Two strictly correlated electrons in a nanocrystal of 15 cubes

In continuous space, the density ρ is constant on unit cubes, listed with their lowest corners: A (0,1,0) 0.05, B (1,1,0) 0.1, C (0,2,0) 0.05, D (1,2,0) 0.1, E (1,3,0) 0.05, F (1,0,1) 0.05, G (0,1,1) 0.1, H (1,1,1) 0.15, J (2,1,1) 0.1, K (1,2,1) 0.2, L (1,3,1) 0.15, M (2,3,1) 0.1, P (0,1,2) 0.15, Q (1,2,2) 0.45, R (1,3,2) 0.2. Pairs at distance d repel with w = 1/d. V is the least mean repulsion of any plan, a joint distribution of the 2 positions with density ρ.

Bounds on V are rounded outwards (lower ones down, upper ones up). Gaps come from the printed numbers.

With ∫rρ = (2.85, 4.75, 3.45) and ∫r²ρ = 24.70, the mean d² of a pair is at most about 2(24.70 − 42.59/2) = 6.81, which would need a fixed centre of mass. As w is falling and convex in d², V ≥ 0.383.

A plan on cell centres becomes a continuous one, with the same distances, when all particles slide together across their cells. This one gives V ≤ 0.484:
probability | cells | d² | repulsion, rounded
0.05 | AQ | 6 | 0.408
0.1 | BQ | 5 | 0.447
0.05 | CQ | 5 | 0.447
0.1 | DQ | 4 | 0.500
0.05 | EQ | 5 | 0.447
0.05 | FK | 4 | 0.500
0.05 | GL | 5 | 0.447
0.05 | GR | 6 | 0.408
0.15 | HR | 5 | 0.447
0.1 | JL | 5 | 0.447
0.15 | KP | 3 | 0.577
0.1 | MQ | 3 | 0.577

For a lower bound, take any plan and round each coordinate up or down at random, independently and without bias, to a mesh of spacing h. That adds a variance of h²/6 on average, so if w″ ≤ κ the repulsion rises by at most κh²/6 for each pair and axis, or κh²/2 in all. Lowering 1/d to (3c² − d²)/(2c³) for d < c makes κ = 2/c³. Whatever the plan, each cell's weight goes equally to its corners, giving node occupations m. So for any potential u on the nodes, the rounded plan costs at least the mesh bound, Σmu + min(repulsion − Σu), minimized over all their configurations. For h = 1 and c = 2.5, with an optimal u rounded:
y = 1, z = 0, x = 0, 1, 2: m = 0.00625, 0.01875, 0.0125; u = 0.008, 0.052, 0.032
y = 2, z = 0, x = 0, 1, 2: m = 0.0125, 0.0375, 0.025; u = 0.04, 0.095, 0.079
y = 3, z = 0, x = 0, 1, 2: m = 0.00625, 0.025, 0.01875; u = 0.02, 0.079, 0.064
y = 4, z = 0, x = 1, 2: m = 0.00625, 0.00625; u = 0.02, 0
y = 0, z = 1, x = 1, 2: m = 0.00625, 0.00625; u = 0.015, 0
y = 1, z = 1, x = 0, 1, 2, 3: m = 0.01875, 0.05625, 0.05, 0.0125; u = 0.052, 0.127, 0.107, 0.032
y = 2, z = 1, x = 0, 1, 2, 3: m = 0.025, 0.09375, 0.08125, 0.0125; u = 0.127, 0.202, 0.187, 0.094
y = 3, z = 1, x = 0, 1, 2, 3: m = 0.00625, 0.06875, 0.075, 0.0125; u = 0.095, 0.191, 0.171, 0.075
y = 4, z = 1, x = 1, 2, 3: m = 0.025, 0.0375, 0.0125; u = 0.095, 0.075, 0
y = 0, z = 2, x = 1, 2: m = 0.00625, 0.00625; u = 0.032, 0.015
y = 1, z = 2, x = 0, 1, 2, 3: m = 0.03125, 0.05625, 0.0375, 0.0125; u = 0.072, 0.142, 0.127, 0.052
y = 2, z = 2, x = 0, 1, 2, 3: m = 0.03125, 0.13125, 0.1125, 0.0125; u = 0.144, 0.255, 0.235, 0.111
y = 3, z = 2, x = 1, 2, 3: m = 0.125, 0.1375, 0.0125; u = 0.223, 0.203, 0.094
y = 4, z = 2, x = 1, 2, 3: m = 0.04375, 0.05625, 0.0125; u = 0.111, 0.096, 0.02
y = 1, z = 3, x = 0, 1: m = 0.01875, 0.01875; u = 0.04, 0.084
y = 2, z = 3, x = 0, 1, 2: m = 0.01875, 0.075, 0.05625; u = 0.084, 0.159, 0.139
y = 3, z = 3, x = 1, 2: m = 0.08125, 0.08125; u = 0.143, 0.128
y = 4, z = 3, x = 1, 2: m = 0.025, 0.025; u = 0.068, 0.053
Rounded down, Σmu is 0.2939 and the minimum is 0.0776, with particles at (0, 1, 0) and (2, 3, 2).

Finer meshes, with upper bounds from sliding plans across cells of side h (the best of which stands for V in gap/V), give
h | nodes | c | mesh bound | κh²/2, rounded up | V ≥ | V ≤ | gap/V | time
1 | 53 | 2.5 | 0.371 | 0.064 | 0.307 | 0.484 | 42% | 0.02 s
1/2 | 247 | 2.4 | 0.397 | 0.019 | 0.378 | 0.431 | 13% | 0.1 s
1/3 | 673 | 2.3 | 0.4054 | 0.0092 | 0.3962 | 0.4215 | 6.0% | 0.6 s
1/4 | 1421 | 2.3 | 0.4073 | 0.0052 | 0.4021 | 0.4187 | 4.0% | 3 s

Averages over the finest plan (uncertified):
one electron in | its partner's position | distance
A, around (0.5, 1.5, 0.5) | (1.7, 2.6, 2.3) | 2.5
B, around (1.5, 1.5, 0.5) | (1.4, 2.8, 2.6) | 2.5
C, around (0.5, 2.5, 0.5) | (1.8, 2.3, 2.4) | 2.4
D, around (1.5, 2.5, 0.5) | (1.4, 2.4, 2.7) | 2.3
E, around (1.5, 3.5, 0.5) | (1.4, 2.2, 2.4) | 2.4
F, around (1.5, 0.5, 1.5) | (1.5, 2.9, 1.9) | 2.6
G, around (0.5, 1.5, 1.5) | (2.1, 3.1, 2.1) | 2.5
H, around (1.5, 1.5, 1.5) | (1.5, 3.6, 2.2) | 2.4
J, around (2.5, 1.5, 1.5) | (1.1, 3.0, 2.0) | 2.3
K, around (1.5, 2.5, 1.5) | (1.3, 2.1, 2.3) | 2.3
L, around (1.5, 3.5, 1.5) | (1.3, 1.4, 2.0) | 2.4
M, around (2.5, 3.5, 1.5) | (0.8, 1.9, 2.0) | 2.5
P, around (0.5, 1.5, 2.5) | (1.9, 3.0, 1.4) | 2.4
Q, around (1.5, 2.5, 2.5) | (1.3, 2.2, 0.7) | 2.4
R, around (1.5, 3.5, 2.5) | (1.5, 1.6, 1.3) | 2.4